Be²⁺ with a screening length of 4: a lower bound from the local energy, built term by term

Electrons 1 and 2 move around a fixed nucleus of charge 4. Their distances from it are a and b, and from each other u, and ∇ acts on the coordinates of both. A plasma screens each interaction over a length of 4. E is the ground-state energy. In atomic units
  H = −∇²/2 + V, with V = −4 exp(−0.25a)/a − 4 exp(−0.25b)/b + exp(−0.25u)/u.
A large variational calculation gives E ≈ −11.9865 (computed). The task is to prove a lower bound without a basis set.

For x ≥ 0, 1 − 2x/(2 + x) ≤ exp(−x) ≤ 1 − 12x/(12 + 6x + x²). So for lower bounds V may be replaced by the smaller, rational
  V = −4/a − 4/b + 1/u + 192/(192 + 24a + a²) + 192/(192 + 24b + b²) − 2/(8 + u).
The configurations are |a − b| ≤ u ≤ a + b. The cosines of the triangle's angles at 1, 2 and the nucleus are c₁ = (a² + u² − b²)/(2au), c₂ = (b² + u² − a²)/(2bu) and c = (a² + b² − u²)/(2ab). The lowest state is unique and has no nodes, so it is a function of a, b and u that is symmetric in a and b. With Δ = ∇²,
  |∇a|² = 1, |∇b|² = 1, |∇u|² = 2, ∇a·∇b = 0, ∇a·∇u = c₁, ∇b·∇u = c₂, Δa = 2/a, Δb = 2/b, Δu = 4/u.

The local energy of φ = exp(−S) is
  W = Hφ/φ = V + ΔS/2 − |∇S|²/2.
For any state ψ of this form, integration by parts gives ⟨ψ|H − W|ψ⟩ = ∫|∇ψ − ψ∇φ/φ|²/2 ≥ 0, so E ≥ inf W (Barta's inequality). Here S must be finite inside the region. It may have cusps, but no kink across a surface, which would add a delta function to W. W is concave in the coefficients of S, so optimizing them is a convex problem with one constraint for each configuration, and only a few constraints are active. Adding a multiple of f to S changes W at the rate Δf/2 − ∇S·∇f. It can raise the best bound by at most its coefficient times the sum of these rates, weighted by the active constraints' Lagrange multipliers. Limits are for ε → 0⁺. Where W diverges, the constraint is that its leading coefficient is not negative, and the rates are those of that coefficient. The rates use the printed coefficients. Multipliers and optimized values are only computed. The multipliers add up to 1, apart from those where W diverges, and negligible ones are left out. “Proved” means that W ≥ the bound, with its denominators cleared, was verified rigorously for all configurations by Bernstein subdivision. Proved bounds are rounded down, and the gaps and their percentages come from the bounds and E as printed.

Start with S = α(a + b) + βu, for which
  W = (α − 4)/a + (α − 4)/b + (2β + 1)/u − α² − β² − αβc₁ − αβc₂ + 192/(192 + 24a + a²) + 192/(192 + 24b + b²) − 2/(8 + u).
With β = 0 and α = 4, E ≥ −16.1 is proved, which leaves a gap of 4.1 to the computed E.
At the optimum, the active constraints are:
  (1) a = 2/ε, b = 1/ε, u = 1/ε (both far away, in line on the same side of the nucleus): W → −α² − β², multiplier 0.991
  (2) a = 0.5/ε, b = 0.5/ε, u = 1/ε (both far away, in line on opposite sides of the nucleus): W → −α² − 2αβ − β², multiplier 0.009
  (3) a = 1/ε + ε, b = ε, u = 1/ε (electron 2 at the nucleus, electron 1 far away, in line on the same side of the nucleus): εW → α − 4, multiplier 8

Each new term comes from a scan of simple ones, with constants sized from the variational wave function. Every candidate in turn is added, with all the coefficients roughly optimized, and one is picked by how much of the gap it closes, with a penalty for a long Δf. The other candidates shown are sampled afterwards, favouring those that gain, but leaving out any that beat it or nearly tie. Pairs of the candidates shown are tried too, though some may be skipped. A pair is kept only if it looks clearly better than those tried that include the term picked and have no tiny coefficient. The search also tries dropping a term that it added earlier, or changing any constant in it. These tries are reported only when they are adopted.

Round 1. About 100 candidates are tried for a term γf, including these:
  f = ln(2 + u²), Δf = 12/(2 + u²) − 8u²/(2 + u²)².
  f = b²/(a + u) + a²/(b + u), Δf = 6/(a + u) − 2b²/(a(a + u)²) − 4b²/(u(a + u)²) − 4bc₂/(a + u)² + 2b²(3 + 2c₁)/(a + u)³ + 6/(b + u) − 2a²/(b(b + u)²) − 4a²/(u(b + u)²) − 4ac₁/(b + u)² + 2a²(3 + 2c₂)/(b + u)³.
  f = ln(0.1 + a) + ln(0.1 + b), Δf = 2/(a(0.1 + a)) − 1/(0.1 + a)² + 2/(b(0.1 + b)) − 1/(0.1 + b)².
  f = ln(1 + a) + ln(1 + b), Δf = 2/(a(1 + a)) − 1/(1 + a)² + 2/(b(1 + b)) − 1/(1 + b)².
  f = (b − u)²/(1 + a)² + (a − u)²/(1 + b)².
  f = ln(2 + u), Δf = 4/(u(2 + u)) − 2/(2 + u)².
With all the coefficients optimized again:
  f | rates at (1), (2), (3) | weighted sum | best γ | bound
  ln(2 + u²) | 0, 0, 0 | 0 | no gain (meaning under about 1% of what is left to gain)
  b²/(a + u) + a²/(b + u) | −6.2, −2.7, −1 | −14 | −0.12 | −14.9
  ln(0.1 + a) + ln(0.1 + b) | 0, 0, 10 | 80 | 0.21 | −13.9
  ln(1 + a) + ln(1 + b) | 0, 0, 1 | 8 | 1.1 | −12.8
  (b − u)²/(1 + a)² + (a − u)²/(1 + b)² | 0, 0, 0 | 0 | no gain
  ln(2 + u) | 0, 0, 0 | 0 | no gain
Keep ln(1 + a) + ln(1 + b), so that S = α(a + b) + βu + γ(ln(1 + a) + ln(1 + b)).
With γ = 1.1, β = −0.07 and α = 3, E ≥ −12.83 is proved, which leaves a gap of 0.84.
At the optimum, the active constraints are:
  (1) a = 0.94, b = 0.14, u = 0.8 (in line on the same side of the nucleus): multiplier 0.58
  (2) a = 0.3, b = 0.3, u = 0.6 (in line on opposite sides of the nucleus): multiplier 0.42
Constraint (1) lies on a = b + ℓ, u = ℓ for some ℓ, where
  W = (α − 4)/b + (2β + 1)/ℓ + γ/(b(1 + b)) − γ/(2(1 + b)²) + γ/((1 + b + ℓ)(b + ℓ)) − γ/(2(1 + b + ℓ)²) + 192/(192 + 24b + 24ℓ + b² + 2bℓ + ℓ²) + 192/(192 + 24b + b²) − 2/(8 + ℓ) + (α − 4)/(b + ℓ) − (α + β + γ/(1 + b + ℓ))²/2 − (α − β + γ/(1 + b))²/2.

Round 2. About 100 candidates are tried for a term δf, including these:
  f = b/(3 + a + u) + a/(3 + b + u).
  f = b²/(a + u) + a²/(b + u).
  f = u/(1 + a + b), Δf = 4/(u(1 + a + b)) − 2(c₁ + c₂)/(1 + a + b)² − 2u/(a(1 + a + b)²) − 2u/(b(1 + a + b)²) + 4u/(1 + a + b)³.
  f = ab/(a + b + u), Δf = 2a/(b(a + b + u)) + 2b/(a(a + b + u)) − 2a(2 + c₂)/(a + b + u)² − 4ab/(u(a + b + u)²) − 2b(2 + c₁)/(a + b + u)² + 4ab(2 + c₁ + c₂)/(a + b + u)³.
  f = b²/(1 + a + u)² + a²/(1 + b + u)².
  f = (a − b)²/(0.2 + u), Δf = 4(a − b)/(a(0.2 + u)) − 4(a − b)/(b(0.2 + u)) + 4/(0.2 + u) − 4(a − b)²/(u(0.2 + u)²) + 4(a − b)(c₂ − c₁)/(0.2 + u)² + 4(a − b)²/(0.2 + u)³.
With all the coefficients optimized again:
  f | rates at (1), (2) | weighted sum | best δ | bound
  b/(3 + a + u) + a/(3 + b + u) | −0.34, −0.12 | −0.25 | −1.4 | −12.57
  b²/(a + u) + a²/(b + u) | −9.8, 2.4 | −4.7 | −0.12 | −12.48
  u/(1 + a + b) | 1.5, −2.9 | −0.35 | −0.42 | −12.72
  ab/(a + b + u) | 1.2, −0.32 | 0.56 | 0.61 | −12.58
  b²/(1 + a + u)² + a²/(1 + b + u)² | −2.5, 0.51 | −1.2 | −0.34 | −12.52
  (a − b)²/(0.2 + u) | −11, 2.5 | −5.3 | −0.11 | −12.41
Keep (a − b)²/(0.2 + u), so that S = α(a + b) + βu + γ(ln(1 + a) + ln(1 + b)) + δ(a − b)²/(0.2 + u).
With δ = −0.1, γ = 0.7, β = −0.19 and α = 3.3, E ≥ −12.43 is proved, which leaves a gap of 0.44.
At the optimum, the active constraints are:
  (1) a = 0.767, b = 0.229, u = 0.663 (55° apart as seen from the nucleus): multiplier 0.59
  (2) a = 0.28, b = 0.28, u = 0.46 (110° apart as seen from the nucleus): multiplier 0.41
  (3) a = ε + ε², b = ε², u = ε (both at the nucleus, in line on the same side of the nucleus): ε²W → α + γ − 4, multiplier 1.2
Constraint (2) lies on a = b, where
  W = −β²(4b² − u²)/(4b²) + 2(α − 4)/b + (2β + 1)/u + 2γ/(b(1 + b)) − γ/(1 + b)² + 2δ/(0.2 + u) + 384/(192 + 24b + b²) − 2/(8 + u) − (α + 0.5βu/b + γ/(1 + b))².

Round 3. About 100 candidates are tried for a term ηf, including these:
  f = u²/(0.5 + a + b + u), Δf = 12/(0.5 + a + b + u) − 2u²/(a(0.5 + a + b + u)²) − 2u²/(b(0.5 + a + b + u)²) − 4u(3 + c₁ + c₂)/(0.5 + a + b + u)² + 4u²(2 + c₁ + c₂)/(0.5 + a + b + u)³.
  f = b²/(1 + a + u)² + a²/(1 + b + u)².
  f = b/(0.3 + a + u) + a/(0.3 + b + u).
  f = ln(2 + u²).
With all the coefficients optimized again:
  f | rates at (1), (2), (3) | weighted sum | best η | bound
  u²/(0.5 + a + b + u) | 1.2, −0.49, 0 | 0.51 | 0.46 | −12.24
  b²/(1 + a + u)² + a²/(1 + b + u)² | −0.75, 0.61, 0 | −0.19 | −0.085 | −12.40
  b/(0.3 + a + u) + a/(0.3 + b + u) | −1.6, 1.4, 3.3 | 3.6 | 0.10 | −12.29
  ln(2 + u²) | 1.2, 0.069, 0 | 0.74 | 0.32 | −12.23
Keep ln(2 + u²), so that S = α(a + b) + βu + γ(ln(1 + a) + ln(1 + b)) + δ(a − b)²/(0.2 + u) + η ln(2 + u²).
With η = 0.32, δ = −0.1, γ = 0.8, β = −0.341 and α = 3.2, E ≥ −12.24 is proved, which leaves a gap of 0.25.
At the optimum, the active constraints are:
  (1) a = 0.9, b = 0.23, u = 0.98 (104° apart as seen from the nucleus): multiplier 0.53
  (2) a = 0.391, b = 0.181, u = 0.338 (60° apart as seen from the nucleus): multiplier 0.47
  (3) a = ε + ε², b = ε², u = ε (both at the nucleus, in line on the same side of the nucleus): ε²W → α + γ − 4, multiplier 0.68

Round 4. About 100 candidates are tried for a term ζf, including these:
  f = b/(0.3 + a + u) + a/(0.3 + b + u).
  f = 1/(0.3 + a + b), Δf = −2/(a(0.3 + a + b)²) − 2/(b(0.3 + a + b)²) + 4/(0.3 + a + b)³.
  f = (a − b)²/(1 + a + b)³, Δf = 4(a − b)/(a(1 + a + b)³) − 4(a − b)/(b(1 + a + b)³) + 4/(1 + a + b)³ − 6(a − b)²/(a(1 + a + b)⁴) − 6(a − b)²/(b(1 + a + b)⁴) + 24(a − b)²/(1 + a + b)⁵.
  f = ln(0.3 + a + u) + ln(0.3 + b + u), Δf = 2/(a(0.3 + a + u)) + 4/(u(0.3 + a + u)) − (3 + 2c₁)/(0.3 + a + u)² + 2/(b(0.3 + b + u)) + 4/(u(0.3 + b + u)) − (3 + 2c₂)/(0.3 + b + u)².
  f = ln(0.1 + a) + ln(0.1 + b).
With all the coefficients optimized again:
  f | rates at (1), (2), (3) | weighted sum | best ζ | bound
  b/(0.3 + a + u) + a/(0.3 + b + u) | 0.54, −1.3, 3.3 | 1.9 | 0.12 | −12.161
  1/(0.3 + a + b) | 1.6, 2.2, −11 | −5.6 | −0.0031 | −12.213
  (a − b)²/(1 + a + b)³ | 0.074, 0.29, 0 | 0.18 | 0.48 | −12.153
  ln(0.3 + a + u) + ln(0.3 + b + u) | −5.5, 3.8, 3.3 | 1.1 | 0.0075 | −12.219
  ln(0.1 + a) + ln(0.1 + b) | −6.1, −4.8, 10 | 1.3 | no gain
Keep (a − b)²/(1 + a + b)³, so that S = α(a + b) + βu + γ(ln(1 + a) + ln(1 + b)) + δ(a − b)²/(0.2 + u) + η ln(2 + u²) + ζ(a − b)²/(1 + a + b)³.
With ζ = 0.48, η = 0.3, δ = −0.15, γ = 0.71, β = −0.356 and α = 3.291, E ≥ −12.154 is proved, which leaves a gap of 0.17.
At the optimum, the active constraints are:
  (1) a = 0.792, b = 0.174, u = 0.843 (101° apart as seen from the nucleus): multiplier 0.63
  (2) a = 0.289, b = 0.289, u = 0.273 (56° apart as seen from the nucleus): multiplier 0.35
  (3) a = 80.4, b = 0.4, u = 80 (in line on the same side of the nucleus): multiplier 0.02
  (4) a = ε + ε², b = ε², u = ε (both at the nucleus, in line on the same side of the nucleus): ε²W → α + γ − 4, multiplier 0.38
  (5) a = 0.5 + ε, b = ε, u = 0.5 (electron 2 at the nucleus, in line on the same side of the nucleus): εW → α + γ − 10δ/7 − 4ζ/9 − 4, multiplier 0.12

Round 5. About 80 candidates are tried for a term κf, including these:
  f = ln(0.2 + a² + u²) + ln(0.2 + b² + u²), Δf = 18/(0.2 + a² + u²) − 4a²/(0.2 + a² + u²)² − 8u²/(0.2 + a² + u²)² − 8auc₁/(0.2 + a² + u²)² + 18/(0.2 + b² + u²) − 4b²/(0.2 + b² + u²)² − 8u²/(0.2 + b² + u²)² − 8buc₂/(0.2 + b² + u²)².
  f = (b − u)²/(1 + a)² + (a − u)²/(1 + b)².
  f = b/(0.3 + a + u) + a/(0.3 + b + u).
  f = ln(0.2 + u²), Δf = 12/(0.2 + u²) − 8u²/(0.2 + u²)².
With all the coefficients optimized again:
  f | rates at (1), (2), (3), (4), (5) | weighted sum | best κ | bound
  ln(0.2 + a² + u²) + ln(0.2 + b² + u²) | −9.74, 19.3, 0.0215, 0, 0 | 0.62 | no gain
  (b − u)²/(1 + a)² + (a − u)²/(1 + b)² | −0.37, 2.3, −1.4, 0, −0.44 | 0.49 | 0.021 | −12.146
  b/(0.3 + a + u) + a/(0.3 + b + u) | 0.53, −1.4, −0.042, 3.3, −0.012 | 1.1 | 0.11 | −12.117
  ln(0.2 + u²) | −5.68, 11.8, 0.0377, 0, 0 | 0.55 | 0.018 | −12.147
Keep b/(0.3 + a + u) + a/(0.3 + b + u), so that S = α(a + b) + βu + γ(ln(1 + a) + ln(1 + b)) + δ(a − b)²/(0.2 + u) + η ln(2 + u²) + ζ(a − b)²/(1 + a + b)³ + κ(b/(0.3 + a + u) + a/(0.3 + b + u)).
With κ = 0.11, ζ = 0.3, η = 0.2, δ = −0.192, γ = 0.42, β = −0.251 and α = 3.441, E ≥ −12.124 is proved, which leaves a gap of 0.14.

In all, S = 3.441(a + b) − 0.251u + 0.42(ln(1 + a) + ln(1 + b)) − 0.192(a − b)²/(0.2 + u) + 0.2 ln(2 + u²) + 0.3(a − b)²/(1 + a + b)³ + 0.11(b/(0.3 + a + u) + a/(0.3 + b + u))
gives E ≥ −12.124. The gap is 3.3% of the first one. Optimized, all the terms give −12.117, and leaving out one that was added earlier would give:
  without ln(1 + a) + ln(1 + b): −13.07
  without (a − b)²/(0.2 + u): −12.52
  without ln(2 + u²): −12.25
  without (a − b)²/(1 + a + b)³: −12.161